Anisotropic chiral two-photon Rabi model with a Stark term and a Kerr term: lowest level of a sector

A doublet (σz = ±1, σ₊ = σ₋† = |↑⟩⟨↓|) couples to untruncated oscillators a and b. In units of a's quantum,
H = a†a + b†b + 1.5σz − 0.25σz a†a + 0.2a†²a² + 0.25(a²σ₊ + a†²σ₋) + 0.6(b†²σ₊ + b²σ₋).
Enclose the lowest energy E among the states that H connects to |0,0,↓⟩ (no quanta in a, none in b).

Bounds are rounded outwards (lower ones down, upper ones up). Gaps, misses and percentage errors come from the printed numbers.

a²σ₊ annihilates |0,0,↓⟩, and b†²σ₊ and a†²σ₋ alternately generate |0,0,↓⟩, |0,2,↑⟩, |2,2,↓⟩, |2,4,↑⟩, |4,4,↓⟩, …. In this chain d(n) = ⟨n|H|n⟩ and β(n) = ⟨n−1|H|n⟩², counting sites from 0.
|2j,2j,↓⟩: d(2j) = 2j + 2j − 1.5 + 0.25(2j) + 0.2(2j)(2j−1) = 0.8j² + 4.1j − 1.5, β(2j) = 0.0625(2j)(2j−1).
|2j,2j+2,↑⟩: d(2j+1) = 2j + (2j+2) + 1.5 − 0.25(2j) + 0.2(2j)(2j−1) = 0.8j² + 3.1j + 3.5, β(2j+1) = 0.36(2j+2)(2j+1).
Thus d = −1.5, 3.5, 3.4, 7.4, 9.9, 12.9, 18, 20, … and β = 0, 0.72, 0.125, 4.32, 0.75, 10.8, 1.875, 20.16, ….

For any weight q > 0, a link can lower the energy by at most qψ(n)² + (β/q)ψ(n−1)², by a completed square. So H ≥ diag R, with R(n) = d(n) − q(n) − β(n+1)/q(n+1) and q(0) = 0. The weights q(2j) = 2(2j) and q(2j+1) = 2(2j+2) give
R(2j) = 0.8j² + 4.1j − 1.5 − 2(2j) − 0.18(2j+1) = 0.8j² − 0.26j − 1.68,
R(2j+1) = 0.8j² + 3.1j + 3.5 − 2(2j+2) − 0.03125(2j+1) = 0.8j² − 0.9625j − 0.53125.
So R = −1.68, −0.53125, −1.14, −0.69375, 1, … and E ≥ R(0) = −1.68.

Now keep sites 0 to 3 exact. Beyond site 3, R(n) ≥ R(5) = 0.74375 ≥ x = −1.641, so there the pivots of H − x, eliminated inwards by p(n) = d(n) − x − β(n+1)/p(n+1), are at least q(n). From q(4) = 8, rounding down:
p(3): 9.041 − 0.75/8 → 8.9472
p(2): 5.041 − 4.32/8.9472 → 4.5581
p(1): 5.141 − 0.125/4.5581 → 5.1135
p(0): 0.141 − 0.72/5.1135 → 0.0001
All are positive, so E ≥ −1.641. The state ψ = (200, −33, 3, −1) has Σψ² = 41099 and Σdψ² = −60000 + 3811.5 + 30.6 + 7.4 = −56150.5, and the links subtract 2(6600√0.72 + 99√0.125 + 3√4.32) ≥ 11283, so ⟨H⟩ ≤ (−56150.5 − 11283)/41099 ≤ −1.6407.

The coupling lowers the level by S = d(0) − E ≈ 0.141. Each row is a separate certificate, whose pivots keep more digits than the worked ones.
last site kept | lower (pivots) | upper (chain cut there) | gap/S | time
1 | −1.64091 | −1.64007 | 0.0060 | 3 ms
2 | −1.640817 | −1.640736 | 5.7e-4 | 3 ms
3 | −1.64080700 | −1.64080618 | 5.8e-6 | 3 ms
4 | −1.640806789 | −1.640806741 | 3.4e-7 | 3 ms

The bound −1.68 misses by 28% of S, of which 79% is ⟨R⟩ − R(0) and 21% the dropped squares. Uncertified, ⟨a†a⟩ ≈ 3.40e-4, ⟨b†b⟩ ≈ 0.0539 and ⟨σz⟩ ≈ −0.946.

Second-order perturbation theory about site 0 gives −1.5 − 0.72/5 ≈ −1.644000, which is too low by 2.3% of S. Fourth order adds (0.72/5²)(0.72/5 − 0.125/4.9) ≈ 0.003413, and the sum, −1.640587, is too high by 0.16% of S.

With the couplings scaled by λ, new round weights, and the miss and S taken from each row's upper bound:
λ | bound from the least R | E | its miss/S
0.25 | −1.51125 | [−1.50899, −1.50898] | 25%
0.5 | −1.54500 | [−1.53580, −1.53579] | 26%
1.5 | −1.9050 | [−1.8091, −1.8090] | 31%
2 | −2.220 | [−2.035, −2.034] | 35%
3 | −3.120 | [−2.676, −2.675] | 38%